Building the Kantorovich potential of three electrons on 10 sites of a simple cubic lattice

A finite lattice model has three electrons, at most two per site. The sites are A (1,0,0), B (2,0,0), C (1,1,0), D (0,2,0), E (1,2,0), F (1,3,0), G (0,2,1), H (0,3,1), J (1,3,1), K (0,4,1). The Coulomb pair energy 36/r is rounded to w = 36, 25, 21, 18, 16, 15, 13, 12, 11, 11, 10, 8, 8 at squared distances r² = 1, 2, 3, 4, 5, 6, 8, 9, 10, 11, 14, 18, 21. A pair on one site has w = 50. The mean occupations are ρ = A 0.2, B 0.2, C 0.2, D 0.8, E 0.6, F 0.2, G 0.2, H 0.2, J 0.2, K 0.2. A plan is a mixture of configurations (lists of occupied sites) with these means, and V is the least mean repulsion of any plan. No quantum state with these occupations has less.

The pair energies are
   A  B  C  D  E  F  G  H  J  K
A 50 36 36 16 18 12 15 11 11  8
B    50 25 13 16 11 12 10 11  8
C       50 25 36 18 21 15 16 11
D          50 36 25 36 25 21 16
E             50 36 25 21 25 15
F                50 21 25 36 21
G                   50 36 25 18
H                      50 36 36
J                         50 25
K                            50

Given any potential u on the sites, call a configuration's repulsion minus its sum of u its net energy. If c is the lowest of the 210 net energies, averaging gives V ≥ c + Σ u_i ρ_i. Start from the Fermi–Amaldi potential, 2/3 of Σ_j w_ij ρ_j, rounded: u = A 40, B 35, C 53, D 65, E 65, F 54, G 56, H 51, J 49, K 38. The lowest are ADF, ADJ, AEH, with c = 53 − 40 − 65 − 54 = −106, so V ≥ −106 + 166.2 = 60.2.

If every lowest configuration has at most k electrons in a set S, but ρ(S) > k, raising u on S by δ gains δ(ρ(S) − k), until a fuller configuration ties. Each step scans many sets for an S with a large gain. It lists the configurations that are lowest, then one that ties with them soonest and its present net energy.
1. S = DE has ρ = 1.4 but gets 1 from ADF, ADJ, AEH. DEK has 2 there, at 67 − 65 − 65 − 38 = −101, so δ = 5. Now u = (40, 35, 53, 70, 70, 54, 56, 51, 49, 38), c = −111, V ≥ 62.2.
2. S = G has ρ = 0.2 but gets none from ADF, ADJ, AEH, DEK. AEG has 1 there, at 58 − 40 − 70 − 56 = −108, so δ = 3. Now u = (40, 35, 53, 70, 70, 54, 59, 51, 49, 38), c = −111, V ≥ 62.8.
3. S = DGH has ρ = 1.2 but gets 1 from ADF, ADJ, AEG, AEH, BEG, DEK. ADH has 2 there, at 52 − 40 − 70 − 51 = −109, so δ = 2. Now u = (40, 35, 53, 72, 70, 54, 61, 53, 49, 38), c = −113, V ≥ 63.2.
4. S = CEFJ has ρ = 1.2 but gets at most 1 from ADF, ADH, ADJ, AEG, AEH, BEG, CDH, DEH, DEK. CDJ has 2 there, at 62 − 53 − 72 − 49 = −112, so δ = 1. Now u = (40, 35, 54, 72, 71, 55, 61, 53, 50, 38), c = −114, V ≥ 63.4.

The lowest configurations can now be mixed into ρ, and such a plan attains the bound:
probability | configuration | repulsion | sum of u
0.2 | ADF | 16 + 12 + 25 = 53 | 167
0.2 | BEG | 16 + 12 + 25 = 53 | 167
0.2 | CDJ | 25 + 16 + 21 = 62 | 176
0.2 | DEH | 36 + 25 + 21 = 82 | 196
0.2 | DEK | 36 + 16 + 15 = 67 | 181
Hence V = 0.2·53 + 0.2·53 + 0.2·62 + 0.2·82 + 0.2·67 = 63.4, which is 60.88 below the mean field, ½Σ_ij w_ij ρ_i ρ_j = 124.28. Relative to that 60.88, the gap was 5.3% initially, 2.0% after step 1, 0.99% after step 2 and 0.33% after step 3.

A state with this density exceeds V by its mean net energy above c. The next configurations are ADE (1 above), ADH (1 above), BDE (1 above), BDF (1 above), CDF (1 above) and BDH (2 above), which ties with four others. So any state with this density, quantum or classical, whose repulsion is at most 63.5 has at least 90% of its probability on the nine lowest ones.